A gap from dropping squares of the density: 6 electrons in 4 orbitals of [H₃C···H···CN]⁻ with H1 1.31 Å from C2 and 1.29 Å from C6

The reacting complex [H₃C···H···CN]⁻, with H1 1.31 Å from C2 and 1.29 Å from C6, in a straight line. We keep 6 electrons in 4 localized RHF/cc-pVDZ orbitals, and freeze the other 18. Filled in the mean field: 1 = sp(N), 2 = σ(H1–C6), 3 = σ(H1–C2). Empty: 4 = σ*(C2–H1–C6).
H = Σ h_pq E_pq + ½ Σ (pq|rs) (E_pq E_rs − δ_qr E_ps), where E_pq = a†_p↑ a_q↑ + a†_p↓ a_q↓. It is defined by these rounded integrals, in millihartree, with h_pq = h_qp and (pq|rs) = (qp|rs) = (rs|pq). Any others are small, and are set to zero.
h11 = −1949, h22 = −2204, h33 = −1882, h44 = −1297, h12 = 25, h13 = −16, h14 = −4, h23 = −207, h24 = −15, h34 = 202
(11|11) = 749, (11|22) = 260, (11|33) = 152, (11|44) = 197, (22|22) = 652, (22|33) = 345, (22|44) = 513, (33|33) = 627, (33|44) = 550, (44|44) = 649
(12|12) = 1, (14|14) = 1, (23|23) = 16, (24|24) = 91, (34|34) = 119
(11|12) = −4, (11|14) = 20, (11|23) = −4, (11|24) = 38, (11|34) = −24, (22|12) = 2, (22|13) = 4, (22|14) = −2, (22|23) = 26, (22|24) = 75, (22|34) = −100, (33|12) = 4, (33|13) = 1, (33|14) = −9, (33|23) = 16, (33|24) = −86, (33|34) = 25, (44|12) = 5, (44|13) = 4, (44|14) = −9, (44|23) = 44, (44|24) = −59, (44|34) = −83
(12|23) = 1, (12|24) = −3, (12|34) = −1, (13|23) = 1, (13|24) = −1, (13|34) = −3, (14|23) = −2, (14|24) = 5, (14|34) = 1, (23|24) = −21, (23|34) = −36, (24|34) = 10

The aim is a proved window on the lowest singlet level, with a gap that comes from an operator below H whose levels can be written down. The exact low levels and their states were computed first, by diagonalization. No proof relies on them, but they were used to pose the problem, and help to choose where to start, which bounds to try or keep and when to stop. A ket such as |22ud⟩ is the normalized, spin-adapted configuration with those occupations n1, n2, …, where u and d are single electrons that raise and lower the running spin by ½ (Condon–Shortley phases, creators in orbital order). Numbers are shown rounded, so 0.00 need not be exactly zero, and bounds are rounded outwards. Any number whose inputs aren't all shown comes from unrounded values, and a list of the lowest or largest may stop within a tie.

Setting up
E₁ ≤ E₂ ≤ … are the levels of H on the 10 singlet configurations of 6 electrons.
Measure energies from ⟨2220|H|2220⟩ = 2h11 + 2h22 + 2h33 + (11|11) + (22|22) + (33|33) + 4(11|22) + 4(11|33) + 4(22|33) − 2(12|12) − 2(23|23) = −2·1949 − 2·2204 − 2·1882 + 749 + 652 + 627 + 4·260 + 4·152 + 4·345 − 2 − 2·16 = −7048. The mean field of |2220⟩, F_pq = h_pq + Σ_r n_r [(pq|rr) − ½(pr|rq)], has F11 = −377, F22 = −359, F33 = −277, F44 = 1012, F12 = 30, F13 = −8 and F23 = −173.
The lowest diagonal energies:
  |2220⟩ at 0
  ⟨22ud|H|22ud⟩ = F44 − F33 − (33|44) + 2(34|34) = 1012 + 277 − 550 + 2·119 = 977 (σ(H1–C2) → σ*)
  ⟨2u2d|H|2u2d⟩ = F44 − F22 − (22|44) + 2(24|24) = 1012 + 359 − 513 + 2·91 = 1040 (σ(H1–C6) → σ*)
  |u22d⟩ at 1194, |2ud2⟩ at 1754, |2202⟩ at 1892

A trial state for E₁
Let ψ be the normalized lowest state in a trial space of selected configurations, with the mean μ (an upper bound), the residual r = (H − μ)ψ and the variance σ² = |r|². Select |2220⟩. Then μ = 0.0 and σ² = 22700. Adding a configuration f, with residual r and Δ = H_ff − μ, should lower μ by the second-order gain √(Δ²/4 + r²) − Δ/2 ≈ r²/Δ. Each addition cancels its share of σ², but brings new residuals.
Candidates to add:
  |2202⟩ (σ(H1–C2)² → σ*²): r = 119, Δ = 1892, gain 7.5, share 62%
  |2022⟩ (σ(H1–C6)² → σ*²): r = 91, Δ = 2173, gain 3.8, share 36%
Add both. Then μ = −11.1 and σ² = 178. If the first level is E and the second is at least β > μ, then ⟨(H − E)(H − β)⟩ ≥ 0 gives Temple's bound E ≥ μ − σ²/(β − μ), whose last term is the loss.

Dropping every square
For any occupations ν, put ρ_pp = n_p − ν_p and, for p < q, ρ_pq = E_pq + E_qp. With a and b running over these pairs, H = c + Σ u_a ρ_a + W, where W = ½ Σ (a|b) ρ_a ρ_b and u_pq = h_pq + Σ_r [ν_r (pq|rr) − ½(pr|rq)]. Any part of W with a positive definite matrix is a sum of squares and can be dropped, as in Onsager's argument.
Take ν from |2220⟩, so that u_pq = F_pq + ½ Σ_r (ν_r − 1)(pr|rq):
  u11 = −377 + ½(749 + 1 − 1) = −2.5
  u22 = −359 + ½(1 + 652 + 16 − 91) = −70
  u33 = −277 + ½(16 + 627 − 119) = −15
  u44 = 1012 + ½(1 + 91 + 119 − 649) = 793
  u24 = 0 + ½(75 − 36 + 59) = 49
  u34 = 0 + ½(−21 + 25 + 83) = 43.5
  u12 = 27, u13 = −7.5, u14 = 11.5, u23 = −157
There W has the mean ½ Σ (pq|pq)⟨ρ_pq²⟩ = 1 + 91 + 119 = 211, so c = −211. The rounded matrix (a|b) is positive definite, by an exact check, once 0.5 is added to each (pq|pq) with p < q. As ρ_pq² ≤ 4, this shows that W ≥ −½·0.5·4·6 = −6. That leaves the one-electron operator −42 + Σ u_pq E_pq. Rotating the orbitals to diagonalize u turns its diagonal into 121.2, −207.3, −5.9 and 797.5. The lowest fillings in this sector:
  2220, one singlet: −42 + 2·121.2 − 2·207.3 − 2·5.9 = −226.0
  1221, one singlet: −226.0 − 121.2 + 797.5 = 450.3
  2211, one singlet: −226.0 + 5.9 + 797.5 = 577.4
So E₁ ≥ −226 and E₂ ≥ 450. With β = 450, E₁ ≥ −11.1496 − 178/461 = −11.536.

Keeping the Coulomb terms
For a diagonal bound, keep back C = ½κ Σ (pp|qq) ρ_pp ρ_qq − ½η Σ ρ_pp² from W, and borrow ½ε ρ_pq² for each p < q, with ε large enough that the rest is positive definite given Σ ρ_pp = 0. Since ρ_pq is at most m = 2 − |n_p + n_q − 2| in size, H is at least the diagonal B = c + Σ u_pp ρ_pp + C − Σ |u_pq| m − ½ε Σ m². Scan 21 pairs of κ and η. With β for level 2 of B, these rows have the best pair and some others:
  κ = 0 and η = 0: ε = 0.5, β = 283
  κ = 0.5 and η = 0: ε = 51, β = 125
  κ = 0.8 and η = 0: ε = 264, β = −701
  κ = 1 and η = 5: ε = 4313.5, β = −24560
  κ = 1 and η = 10: ε = 2112, β = −11371
  κ = 1 and η = 20: ε = 1011.5, β = −4808
  κ = 1 and η = 40: ε = 461, β = −1585
With κ = 0 and η = 0, an exact check allows ε = 0.5, and B is lowest in this sector for these occupations:
  2220, one singlet: −211 + 0 + 0 − 208 − 3 = −422
  2211, one singlet: −211 + 808 + 0 − 312 − 2 = 283
  2121, one singlet: −211 + 863 + 0 − 337 − 2 = 313
So E₁ ≥ −422 and E₂ ≥ 283. With β = 283, E₁ ≥ −11.1496 − 178/294 = −11.76.
Keeping squares within bonds was also tried, and gives β = 355 (computed), so it isn't used. Treating the lowest few configurations exactly was also tried, and gives β = 817 in the best try (computed), but the simpler bounds above are kept.

Improving the trial state for E₁
Candidates to add:
  |22ud⟩: r = 0.062·152.7 − 0.041·29.7 = 8.25, Δ = 988, gain 0.069, share 38%
  |2u2d⟩: r = 0.041·190 − 0.062·51 = 4.6, Δ = 1051, gain 0.020, share 12%
  |2ud2⟩: r = −0.997·14.14 + 0.062·157 + 0.0411·171 = 2.66, Δ = 1765, gain 0.0040, share 4%
  |ud22⟩ (sp(N) σ(H1–C6) → σ*²): r = −0.997·7.07 − 0.041·46.7 + 0.062·1.4 = −8.88, Δ = 2353, gain 0.034, share 44%
Add |22ud⟩ and |ud22⟩, the best two of these for the window. Then μ = −11.253 and σ² = 24.2. So E₁ ≥ −11.2526 − 24.2/461 = −11.306.

Result
So E₁ lies in [−11.306, −11.252], a window of 0.054. Diagonalization gives E₁ = −11.2712 and E₂ = 817 (computed).
Temple's loss with each β, for the states with σ² = 178 and 24.2:
  no squares kept, β = 450: 0.39 and 0.052
  Coulomb terms, β = 283: 0.61 and 0.082
  the exact E₂, β = 817: 0.21 and 0.029

A second case: one C–H σ bond and two C–N π bonds of [H₃C···H···CN]⁻ with H1 1.20 Å from C2 and 1.46 Å from C6

The reacting complex [H₃C···H···CN]⁻, with H1 1.20 Å from C2 and 1.46 Å from C6, in a straight line. Its heavy atoms lie along y. Bond lengths in Å: C6–N 1.14. We keep 6 electrons in 6 localized RHF/cc-pVDZ orbitals, and freeze the other 18. Filled in the mean field: 1 = σ(H1–C2), 2 = πx(C6–N), 3 = πz(C6–N). Empty: 4 = πx*(C6–N), 5 = πz*(C6–N), 6 = σ*(H1–C2).
Now H has these integrals:
h11 = −1802, h22 = −2072, h33 = −2072, h44 = −1691, h55 = −1691, h66 = −1066, h16 = −138, h24 = 54, h35 = 54
(11|11) = 662, (11|22) = 196, (11|33) = 196, (11|44) = 222, (11|55) = 222, (11|66) = 598, (22|22) = 527, (22|33) = 483, (22|44) = 518, (22|55) = 481, (22|66) = 250, (33|33) = 527, (33|44) = 481, (33|55) = 518, (33|66) = 250, (44|44) = 555, (44|55) = 511, (44|66) = 294, (55|55) = 555, (55|66) = 294, (66|66) = 644
(14|14) = 1, (15|15) = 1, (16|16) = 136, (23|23) = 22, (24|24) = 143, (25|25) = 14, (26|26) = 3, (34|34) = 14, (35|35) = 143, (36|36) = 3, (45|45) = 22, (46|46) = 9, (56|56) = 9
(11|16) = −4, (11|24) = 41, (11|35) = 41, (22|16) = 36, (22|24) = −51, (22|35) = −44, (33|16) = 36, (33|24) = −44, (33|35) = −51, (44|16) = 46, (44|24) = −10, (44|35) = −11, (55|16) = 46, (55|24) = −11, (55|35) = −10, (66|16) = 72, (66|24) = 65, (66|35) = 65
(12|26) = 1, (12|46) = 1, (13|36) = 1, (13|56) = 1, (14|26) = 1, (14|46) = 1, (15|36) = 1, (15|56) = 1, (16|24) = 14, (16|35) = 14, (23|25) = −3, (23|34) = −3, (23|45) = 18, (24|35) = 115, (25|34) = 14, (25|45) = 1, (26|46) = 5, (34|45) = 1, (36|56) = 5

The aim is a proved window on the lowest singlet level of one symmetry, with a gap that comes from an operator below H whose levels can be written down. Again the exact levels and states were used to pose the problem, and help to choose the symmetry, where to start, which bounds to try or keep and when to stop.

Setting up
Every term of H conserves the parity of n2 + n4 and of n3 + n5. E₁ ≤ E₂ ≤ … are the levels of H on the 55 singlet configurations of 6 electrons with n2 + n4 even and n3 + n5 even.
Measure energies from ⟨222000|H|222000⟩ = 2h11 + 2h22 + 2h33 + (11|11) + (22|22) + (33|33) + 4(11|22) + 4(11|33) + 4(22|33) − 2(23|23) = −2·1802 − 2·2072 − 2·2072 + 662 + 527 + 527 + 4·196 + 4·196 + 4·483 − 2·22 = −6720. The mean field of |222000⟩ has F11 = −356, F22 = −209, F33 = −209, F44 = 593, F55 = 593 and F66 = 988.
The lowest diagonal energies:
  |222000⟩ at 0
  ⟨22u0d0|H|22u0d0⟩ = F55 − F33 − (33|55) + 2(35|35) = 593 + 209 − 518 + 2·143 = 570 (πz → πz*)
  ⟨2u2d00|H|2u2d00⟩ = F44 − F22 − (22|44) + 2(24|24) = 593 + 209 − 518 + 2·143 = 570 (πx → πx*)
  ⟨220200|H|220200⟩ = 2F44 − 2F33 + (33|33) + (44|44) − 4(33|44) + 2(34|34) = 2·593 + 2·209 + 527 + 555 − 4·481 + 2·14 = 790 (πz² → πx*²)
  |202020⟩ at 790

A trial state for E₁
Select |222000⟩. Then μ = 0.0 and σ² = 109000.
Candidates to add:
  |220020⟩ (πz² → πz*²): r = 143, Δ = 900, gain 22, share 19%
  |2uudd0⟩ (πx πz → πx* πz*): r = −175, Δ = 1027, gain 29, share 28%
  |2udud0⟩: r = −129, Δ = 801, gain 20, share 15%
  |202200⟩ (πx² → πx*²): r = 143, Δ = 900, gain 22, share 19%
  |022002⟩ (σ² → σ*²): r = 136, Δ = 1874, gain 9.8, share 17%
Add all but |2udud0⟩, the best four of these for μ. Then μ = −65.2 and σ² = 14100. Choosing by gain gives μ = −64.3, σ² = 25100.

Dropping every square
Take ν from |222000⟩, so that u_pq = F_pq + ½ Σ_r (ν_r − 1)(pr|rq):
  u11 = −356 + ½(662 − 1 − 1 − 136) = −94
  u22 = −209 + ½(527 + 22 − 143 − 14 − 3) = −14.5
  u33 = −209 + ½(22 + 527 − 14 − 143 − 3) = −14.5
  u44 = 593 + ½(1 + 143 + 14 − 555 − 22 − 9) = 379
  u55 = 593 + ½(1 + 14 + 143 − 22 − 555 − 9) = 379
  u66 = 988 + ½(136 + 3 + 3 − 9 − 9 − 644) = 728
  u16 = 0 + ½(−4 + 1 + 1 − 1 − 1 − 72) = −38
  u24 = 0 + ½(−51 − 3 + 10 − 1 − 5) = −25
  u35 = 0 + ½(−3 − 51 − 1 + 10 − 5) = −25
There W has the mean ½ Σ (pq|pq)⟨ρ_pq²⟩ = 1 + 1 + 136 + 143 + 14 + 3 + 14 + 143 + 3 = 458, so c = −458. The rounded matrix (a|b) is positive definite, by an exact check, once 0.5 is added to each (pq|pq) with p < q. As ρ_pq² ≤ 4, this shows that W ≥ −½·0.5·4·15 = −15. That leaves the one-electron operator −227 + Σ u_pq E_pq. Rotating the orbitals within each symmetry to diagonalize u turns its diagonal into −95.8, −16.1, −16.1, 380.6, 380.6 and 729.8. The lowest fillings in this sector:
  222000, one singlet: −227 − 2·95.75 − 2·16.08 − 2·16.08 = −482.8
  221010, one singlet: −482.83 + 16.08 + 380.58 = −86.2
  212100, one singlet: −482.83 + 16.08 + 380.58 = −86.2
So E₁ ≥ −483 and E₂ ≥ −87. With β = −87, which isn't above μ, there's no bound yet.

Keeping squares within bonds
To keep more, split the orbitals into pieces, and keep back from W some squares within single pieces. Borrow ½ε ρ_pq² for each pair across pieces, with ε the least whole number that makes the rest positive definite given Σ ρ_pp = 0. For such a pair u ρ_pq − ½ε ρ_pq² ≥ −(|u| + ε) m, where m can be n_p + n_q, 2 or 4 − n_p − n_q, and we take these for ν_p + ν_q below, at and above 2. What remains is a sum of independent pieces, whose levels add.
The pieces are (1,6), (2,4) and (3,5). With nothing kept, ε = 1 and level 2 is β = −87, with one electron in (2,4) and three electrons in (3,5). Each round scans a grid of multiples for each square, and a grid of changes to all of them at once. Each row is the best of one scan.
Changing these multiples of squares, with any others as they were (a negative one is borrowed):
  65(ρ16 + 0.3(ρ66 − ρ11))²: ε = 1, β = 37
  20(ρ24 + 0.1(ρ44 − ρ22))²: ε = 1, β = −66
  20(ρ35 + 0.1(ρ55 − ρ33))²: ε = 1, β = −66
  −75(ρ11 + ρ66)²: ε = 1, β = −87
  10(ρ22 + ρ44)²: ε = 1, β = −87
  10(ρ33 + ρ55)²: ε = 1, β = −87
  10(ρ16 + 0.3(ρ66 − ρ11))², 10(ρ24 + 0.1(ρ44 − ρ22))², 10(ρ35 + 0.1(ρ55 − ρ33))², 10(ρ11 + ρ66)², 10(ρ22 + ρ44)² and 10(ρ33 + ρ55)²: ε = 1, β = −25
Keep 65(ρ16 + 0.3(ρ66 − ρ11))². Level 2 then has one electron in (2,4) and three electrons in (3,5).
Changing these multiples of squares:
  60(ρ16 + 0.3(ρ66 − ρ11))²: ε = 1, β = 28
  15(ρ24 + 0.1(ρ44 − ρ22))²: ε = 1, β = 52
  15(ρ35 + 0.1(ρ55 − ρ33))²: ε = 1, β = 52
  −25(ρ11 + ρ66)²: ε = 1, β = 37
  10(ρ22 + ρ44)²: ε = 1, β = 37
  10(ρ33 + ρ55)²: ε = 1, β = 37
Keep 15(ρ24 + 0.1(ρ44 − ρ22))². Level 2 then has one electron in (2,4) and three electrons in (3,5).
Changing these multiples of squares:
  60(ρ16 + 0.3(ρ66 − ρ11))²: ε = 1, β = 44
  10(ρ24 + 0.1(ρ44 − ρ22))²: ε = 1, β = 47
  10(ρ35 + 0.1(ρ55 − ρ33))²: ε = 1, β = 63
  −25(ρ11 + ρ66)²: ε = 1, β = 52
  25(ρ22 + ρ44)²: ε = 1, β = 66
  25(ρ33 + ρ55)²: ε = 1, β = 66
Keep 25(ρ22 + ρ44)². Level 2 then has the second singlet of (3,5).
Changing these multiples of squares:
  60(ρ16 + 0.3(ρ66 − ρ11))²: ε = 1, β = 58
  10(ρ24 + 0.1(ρ44 − ρ22))²: ε = 1, β = 57
  5(ρ35 + 0.1(ρ55 − ρ33))²: ε = 1, β = 83
  −25(ρ11 + ρ66)²: ε = 1, β = 66
  10(ρ22 + ρ44)²: ε = 1, β = 62
  −10(ρ33 + ρ55)²: ε = 1, β = 66
Keep 5(ρ35 + 0.1(ρ55 − ρ33))². Level 2 then has one electron in (2,4) and three electrons in (3,5).
Keeping 65(ρ16 + 0.3(ρ66 − ρ11))² + 15(ρ24 + 0.1(ρ44 − ρ22))² + 5(ρ35 + 0.1(ρ55 − ρ33))² + 25(ρ22 + ρ44)², an exact check allows ε = 1. The pairs across pieces take c to −470 and the u_pp to −92, −12.5, −12.5, 377, 377 and 726. Each piece's levels, for 0, 1, 2, … electrons:
  (1,6): 207; 161, 1029; singlets 120, 1086, 1885 and triplet 841; 795, 1663; 1475
  (2,4): 126; 52, 444; singlets 27, 451, 814 and triplet 390; 416, 809; 855
  (3,5): 25; 16, 409; singlets 7, 410, 793 and triplet 390; 381, 773; 754
The lowest sums that can be a singlet:
  nothing excited: −470 + 120.23 + 26.69 + 7.07 = −316.01
  one electron in (2,4) and three electrons in (3,5): −470 + 120 + 52 + 380.7 = 82.7
  three electrons in (2,4) and one electron in (3,5): −470 + 120.23 + 416.23 + 16.2 = 82.7
So E₁ ≥ −317 and E₂ ≥ 82. With β = 82, E₁ ≥ −65.2 − 14100/147.2 = −161.
Keeping the Coulomb terms was also tried, and gives β = −236 in the best try (computed), so it isn't used. Treating the lowest few configurations exactly was also tried, and gives β = 203 in the best try (computed), but the simpler bounds above are kept.

Improving the trial state for E₁
Candidates to add:
  |2udud0⟩: r = −0.976·129 + 0.112·223 + 0.122·79 + 0.122·79 = −81.7, Δ = 866, gain 7.6, share 47%
  |2u0d20⟩: r = −0.12·88 − 0.112·91 = −20.8, Δ = 1583, gain 0.27, share 3%
  |20u2d0⟩: r = −0.12·88 − 0.112·91 = −20.8, Δ = 1583, gain 0.27, share 3%
  |200220⟩ (πx² πz² → πx*² πz*²): r = −0.11·175 − 0.12·143 − 0.12·143 = −54, Δ = 1961, gain 1.5, share 21%
  |020022⟩: r = −0.122·136 − 0.068·143 = −26.3, Δ = 2901, gain 0.24, share 5%
  |0uudd2⟩: r = 0.11·136 + 0.068·175 = 27, Δ = 3028, gain 0.24, share 5%
  |002202⟩: r = −0.122·136 − 0.068·143 = −26.3, Δ = 2901, gain 0.24, share 5%
Add all but |20u2d0⟩ and |0uudd2⟩, the best five of these for the window. Then μ = −76.1 and σ² = 2660. So E₁ ≥ −76.08 − 2660/158 = −93.0. Choosing by gain gives μ = −76.0, σ² = 3016, E₁ ≥ −95.1. Choosing by share gives μ = −76.0, σ² = 2730, E₁ ≥ −93.3.

Result
So E₁ lies in [−93, −76], a window of 17. Diagonalization gives E₁ = −77.70 and E₂ = 338 (computed).
Temple's loss with each β, for the states with σ² = 14100 and 2660:
  no squares kept, β = −87: no bound
  squares within bonds, β = 82: 96 and 17
  the exact E₂, β = 338: 35 and 6.4